Lowest energy at 4 flux quanta per cell in a square lattice with plane group p4mm

A spinless charge in the infinite plane has H = (−i∇ − A)² + V, with

V = 0.3 C₁ − 0.2 C₂
C₁ = cos 2x cos y + cos x cos 2y
C₂ = cos 3x + cos 3y

Lengths are in units of a/2π and energies of (2πħ/a)²/2m, for a square of side a. Reciprocal vectors G = (h, j) have integer entries, and |G|² = h² + j². The field B = curl A is uniform, and B times the cell's area is 2π × 4. Bound the bottom E₀ of the spectrum.

Bounds are rounded outwards (lower ones down, upper ones up) unless marked ≈, and the factors exp(−X/2) and √(1 − exp(−X)) below are rounded up. Percentages come from the printed numbers.

The cell's area is 4π², so B ≈ 0.6366198, and without V the Landau levels are (2n + 1)B. Term by term V ≥ −(0.3×2 + 0.2×2) = −1, and subdividing the cell proves V ≥ v = −0.714. Hence E₀ ≥ B + v ≥ −0.0774. By the diamagnetic inequality, E₀ is also at least its value with no field, which plane waves put above −0.0135. To mix the two, let K = (−i∇ − A)² ≥ B and write H = 0.8K + (0.2K + V). The bracket is at least the bottom of −0.2∇² + V, which plane waves put above −0.0688. So E₀ ≥ 0.8B − 0.0688 ≥ 0.4404, better than either.

Let P project on the lowest Landau level. It turns a wave exp(iG·r) into exp(−X/2) times a unitary, with X = |G|²/2B. These are the waves of V and V²:

wave | G² | sum of coefficients' sizes ≤ | X | exp(−X/2) ≤
C₁ | 5 | 2 | 3.93 | 0.141
C₂ | 9 | 2 | 7.07 | 0.030
C₃ = cos x cos y | 2 | 1 | 1.571 | 0.456
C₄ = cos 2x + cos 2y | 4 | 2 | 3.142 | 0.208
C₅ = cos 2x cos 2y | 8 | 1 | 6.28 | 0.044
C₆ = cos 3x cos y + cos x cos 3y | 10 | 2 | 7.85 | 0.020
C₇ = cos 4x + cos 4y | 16 | 2 | 12.6 | 0.002
C₈ = cos 3x cos 3y | 18 | 1 | 14.1 | 0.001
C₉ = cos 4x cos 2y + cos 2x cos 4y | 20 | 2 | 15.7 | 0.001
C₁₀ = cos 5x cos y + cos x cos 5y | 26 | 2 | 20.4 | 0.001
C₁₁ = cos 6x + cos 6y | 36 | 2 | 28.3 | 0.001

So ‖PVP‖ ≤ 0.6×0.141 + 0.4×0.03 = 0.0966. Each wave leaks out of the level with amplitude √(1 − exp(−X)), so the squared coupling to higher levels is at most (0.6×0.991 + 0.4×1)² ≤ 0.990. It's also at most ‖PV²P‖, and
V² = 0.085 − 0.075 C₃ + 0.0225 C₄ − 0.12 C₅ + 0.045 C₆ + 0.0225 C₇ + 0.125 C₈ − 0.0375 C₉ − 0.06 C₁₀ + 0.02 C₁₁
makes that at most 0.085 + 0.075×0.456 + 0.045×0.208 + 0.12×0.044 + 0.09×0.02 + 0.045×0.002 + 0.125×0.001 + 0.075×0.001 + 0.12×0.001 + 0.04×0.001 ≤ 0.137. The two blocks of H are at least B − 0.0966 ≥ 0.54001 and 3B + v ≥ 1.19585. The 2×2 matrix with that diagonal and squared coupling 0.137 gives E₀ ≥ 0.3734, which is no improvement. From above, the level's Gaussian state damps each wave by exp(−X). Centred at (1, 1)π, where C₁ ≈ −2.00 and C₂ ≈ −2.00, it gives E₀ ≤ 0.6252.

The unitaries for (1, 0) and (0, 1) commute up to exp(±2πi × 1/4), so they reduce to 4×4 clock and shift matrices, times phases exp(iθ₁) and exp(iθ₂). Now let P keep N levels. At each θ, Ritz's method gives an upper bound. Any E < (2N + 1)B + v is a lower one if no eigenvalue falls below it on subtracting [PV²P − (PVP)²]/[(2N + 1)B + v − E] (Schur). The best state's energy is stationary in θ, so a grid of half-spacing δ misses it by at most ½Σ|V(G)|(|h| + |j|)²δ² ≈ 4.50δ², an allowance that the lower bounds include.

N | (2N + 1)B + v | E₀ ≥ | E₀ ≤ | width/(B − E₀) | allowance for θ | time
1 | 1.20 | 0.4514 | 0.5848 | 195% | 0.00095 | 0.4 s
2 | 2.47 | 0.5334 | 0.5825 | 72% | 0.00095 | 0.5 s
4 | 5.02 | 0.5607 | 0.5784 | 26% | 0.00011 | 1.5 s
8 | 10.11 | 0.5676 | 0.5697 | 3.1% | 1.2×10⁻⁵ | 3.6 s
20 | 25.39 | 0.568057 | 0.568071 | 0.020% | 1.2×10⁻⁵ | 14 s

So 0.568057 ≤ E₀ ≤ 0.568071, and the lattice lowers the energy by between 0.068548 and 0.068563. The lowest level's upper bound alone finds 76% of the proved 0.068548. At other fields:

flux quanta | B | E₀ | B − E₀
0 | 0 | [−0.0135, −0.0134] | [0.0134, 0.0135]
2 | 0.31831 | [0.2902, 0.2942] | [0.0241, 0.0282]
4 | 0.6366198 | [0.568057, 0.568071] | [0.068548, 0.068563]
8 | 1.27324 | [1.1388, 1.1391] | [0.1341, 0.1345]